A ring of 15 squares around 1/3 of a flux quantum

A B C D E ·
F ○ ○ ○ G ·
H ○ ○ I J K
L M N O · ·

A flux f = 1/3 threads the hole ○, and the lettered unit squares are field-free, with Neumann walls. Bound the lowest eigenvalue λ₁ of the continuum magnetic Laplacian.

Bounds, including those on the difference between two levels, are rounded outwards (lower ones down, upper ones up). Gaps and that difference come from the printed bounds.

For an upper bound, let ψ have constant modulus, and let its phase change only across the strips from the hole to the outside: B, C, D, F, G, H, M and N of length 1; IO of length 2; IJK of length 3. They cross at right angles in I, and add like resistors, to Σ1/length = 53/6, so λ₁ ≤ (2π/3)²/(15×53/6) ≤ 0.0332.

From below, split ψ into its means on the squares and a remainder, which costs at least π². That gives 1/λ₁ ≤ 1/a + 1/π², where a is the lowest level of the squares' graph Laplacian, with the phase 2π/3 on LM. Less 0.0207, that matrix has these Gaussian pivots:

square | neighbours | diagonal | pivot
A | B F | 1.9793 | 1.979
B | A C | 1.9793 | 1.474
C | B D | 1.9793 | 1.301
D | C E | 1.9793 | 1.211
E | D G | 1.9793 | 1.153
F | A H | 1.9793 | 1.112
G | E J | 1.9793 | 1.080
H | F L | 1.9793 | 1.054
I | J O | 1.9793 | 1.979
J | G I K | 2.9793 | 1.525
K | J | 0.9793 | 0.324
L | H M | 1.9793 | 0.986
M | L N | 1.9793 | 0.965
N | M O | 1.9793 | 0.943
O | I N | 1.9793 | 0.00097

All 15 are positive, so a > 0.0207 and λ₁ ≥ 0.0206. On Crouzeix–Raviart triangles of diameter h:

h | edges | Liu's bound | linear Ritz | gap/Ritz | time
1 | 105 | 0.0231 | 0.0280 | 18% | 10 ms
1/2 | 390 | 0.0243 | 0.0263 | 7.6% | 20 ms
1/4 | 1500 | 0.02484 | 0.02561 | 3.0% | 40 ms
1/8 | 5880 | 0.02505 | 0.02537 | 1.3% | 0.1 s

Given Liu's bound on a higher level, Lehmann–Goerisch with quartic elements encloses two.

f | graph bound | given | λ₁ | λ₂ | strips' bound
1/16 | 0.000733 | λ₃ ≥ 0.264 | 0.0008945 to 0.0008946 | 0.1891 to 0.1892 | π²/8480 ≤ 0.00117
1/8 | 0.00292 | λ₃ ≥ 0.288 | 0.003575 to 0.003576 | 0.1693 to 0.1695 | π²/2120 ≤ 0.00466
1/4 | 0.0116 | λ₃ ≥ 0.345 | 0.01425 to 0.01426 | 0.1274 to 0.1275 | π²/530 ≤ 0.0187
1/3 | 0.0206 | λ₃ ≥ 0.386 | 0.02520 to 0.02521 | 0.1017 to 0.1018 | 8π²/2385 ≤ 0.0332
3/8 | 0.0261 | λ₃ ≥ 0.406 | 0.03175 to 0.03176 | 0.09002 to 0.09003 | 9π²/2120 ≤ 0.0419
7/16 | 0.0352 | λ₃ ≥ 0.432 | 0.04255 to 0.04256 | 0.07418 to 0.07419 | 49π²/8480 ≤ 0.0571
1/2 | 0.0432 | λ₃ ≥ 0.444 | 0.05047 to 0.05048 | 0.06457 to 0.06458 | 2π²/265 ≤ 0.0745

At f = 1/2 they avoid crossing by 0.0140 to 0.0142, and the lower quartic state has these probabilities, in percent and uncertified:

 0.2  1.2  3.5  6.6  9.3    ·
 0.2    ○    ○    ○ 11.2    ·
 1.4    ○    ○ 12.0 12.7 13.7
 3.2  5.4  8.5 10.9    ·    ·